A Landau-level droplet of nine bosons at L = 26 with Gaussian repulsion: bounds from smaller clusters

Nine bosons in the plane are restricted to one Landau level, with orbitals of angular momentum 0, 1, 2, … and total angular momentum L = 26, which leaves 1,549 states. A pair of relative angular momentum m (even) has the energy V_m = (1/2)^m, as for a Gaussian potential in the lowest level. Bound the least interaction energy E.

Bounds are rounded outwards (lower ones down, upper ones up), the certificate's constant down, and the first term of each S(x) up. Gaps come from the printed numbers.

The energy is Σ V_m n_m, where n_m ≥ 0 is the mean number of pairs with that m, so conditions on the n_m bound it from below. The m of the 36 pairs sum to 9/2 times the part of L that isn't in the centre of mass, so Σ m n_m ≤ 9·26/2 = 117, a mean m ≤ 13/4. The optimum, on the convex hull of V_m, is n₂ = 13.5 and n₄ = 22.5, with V₂ = 0.25 and V₄ = 1/16, so E ≥ 13.5·0.25 + 22.5·(1/16) → 4.78.

The guiding-centre structure factor at wave number √x is a mean square. Averaged over directions, that says S(x) = 4.5 exp(x/2) + Σ n_m L_m(x) ≥ 0, with Laguerre's L_m. With the first term rounded up, that optimum has S(1) ≈ 7.42 + 13.5·(−0.500) + 22.5·(−0.625) ≈ −13.4. Imposing it at 19 points up to x = 5 gives 9.39, at n₀ ≈ 4.02, n₂ ≈ 21.01, n₆ ≈ 6.38 and n₈ ≈ 4.59 (rounded afterwards). The rounded certificate is V_m ≥ 0.6158 − 0.0848 m + 0.359 L_m(1) + 0.0252 L_m(1.2) for m = 0, 2, …, 26, so E ≥ 36·0.6158 − 0.0848·117 − 0.359·7.42 − 0.0252·8.2 ≥ 9.37. The unrounded certificate, which isn't printed, proves the stronger 9.39.

Clusters give another bound. Let e_k(M) be the least energy of k particles with angular momentum M. Any k of the nine have the same energy per pair as the whole, and a mean internal M ≤ 26(k − 1)/8, so the lower convex hull of e_k over all M ≤ 26 bounds that energy. Only M near the mean are listed, but the hull also takes in the others, bounded by diagonalization or by the hull for k − 1.
k = 3, mean M ≤ 13/2: for M = 2 to 11, e₃ ≥ 1.875, 1.3125, 1.3125, 1.1367, 0.5093, 0.5093, 0.4545, 0.2174, 0.2174, 0.2174. The hull rests on M = 6 and 9, so E ≥ (36/3)·[(5/6)·0.5093 + (1/6)·0.2174] ≥ 5.52.
k = 4, mean M ≤ 39/4: for M = 5 to 14, e₄ ≥ 2.9999, 2.3179, 2.1029, 1.6146, 1.6146, 1.5104, 1.3657, 0.7952, 0.7952, 0.7543. The hull rests on M = 8 and 12, so E ≥ (36/6)·[(9/16)·1.6146 + (7/16)·0.7952] ≥ 7.53.
k = 5, mean M ≤ 13: for M = 8 to 18, e₅ ≥ 3.9167, 3.6847, 3.2006, 3.2006, 2.661, 2.5401, 2.3853, 1.9481, 1.891, 1.864, 1.753. The hull rests on M = 12 and 15, so E ≥ (36/10)·[(2/3)·2.661 + (1/3)·1.9481] ≥ 8.72.
k = 6, mean M ≤ 65/4: for M = 12 to 21, e₆ ≥ 5.1822, 5.1822, 4.6537, 4.2046, 4.024, 3.9121, 3.51, 3.4744, 2.9852, 2.939. The hull rests on M = 15 and 20, so E ≥ (36/15)·[(3/4)·4.2046 + (1/4)·2.9852] ≥ 9.35.
k = 7, mean M ≤ 39/2: for M = 15 to 24, e₇ ≥ 7.3585, 7.1983, 6.7238, 6.1281, 5.9331, 5.6498, 5.3911, 5.0631, 4.9255, 4.5177. The hull rests on M = 18 and 24, so E ≥ (36/21)·[(3/4)·6.1281 + (1/4)·4.5177] ≥ 9.81.
k = 8, mean M ≤ 91/4: for M = 18 to 26, e₈ ≥ 9.7373, 9.4985, 8.9542, 8.4854, 8.3095, 7.9914, 7.4542, 7.4493, 6.9208. The hull rests on M = 21 and 24, so E ≥ (36/28)·[(5/12)·8.4854 + (7/12)·7.4542] ≥ 10.13.

From above, the best single configuration, in the orbitals 0² 3⁶ 8¹ (exponents are occupations), has n₀, n₂, …, n₁₄ ≈ 9.67, 13.11, 5.32, 5.54, 0.16, 2.20, 0, 0 and, from all its unrounded n_m, E ≤ 13.37. Diagonalization gives 6.43, 15.04, 5.41, 5.63, 2.15, 0.96, 0.30, 0.07 and E ≤ 10.63.
bound | largest matrix | E ≥ | gap/10.63 | time
pairs | 1 | 4.78 | 55% | –
pairs and S(x) | 1 | 9.39 | 12% | 4 ms
k = 3 | 16 | 5.52 | 48% | 8 ms
k = 4 | 47 | 7.53 | 29% | 8 ms
k = 5 | 221 | 8.72 | 18% | 30 ms
k = 6 | 709 | 9.35 | 12% | 0.2 s
k = 7 | 1009 | 9.81 | 7.7% | 0.6 s
k = 8 | 1297 | 10.13 | 4.7% | 1 s

For L = 23 to 28, the best of these methods, rerun at each L (reaching k = 8, 8, 8, 8, 8 and 7, with clusters capped at 1,600 states), put E in [11.37, 11.75], [10.90, 11.17], [10.52, 11.03], [10.13, 10.63], [9.74, 10.13], [9.12, 9.68]. So it falls strictly on reaching L = 24 and 28, where the lowest state can't be a centre-of-mass excitation.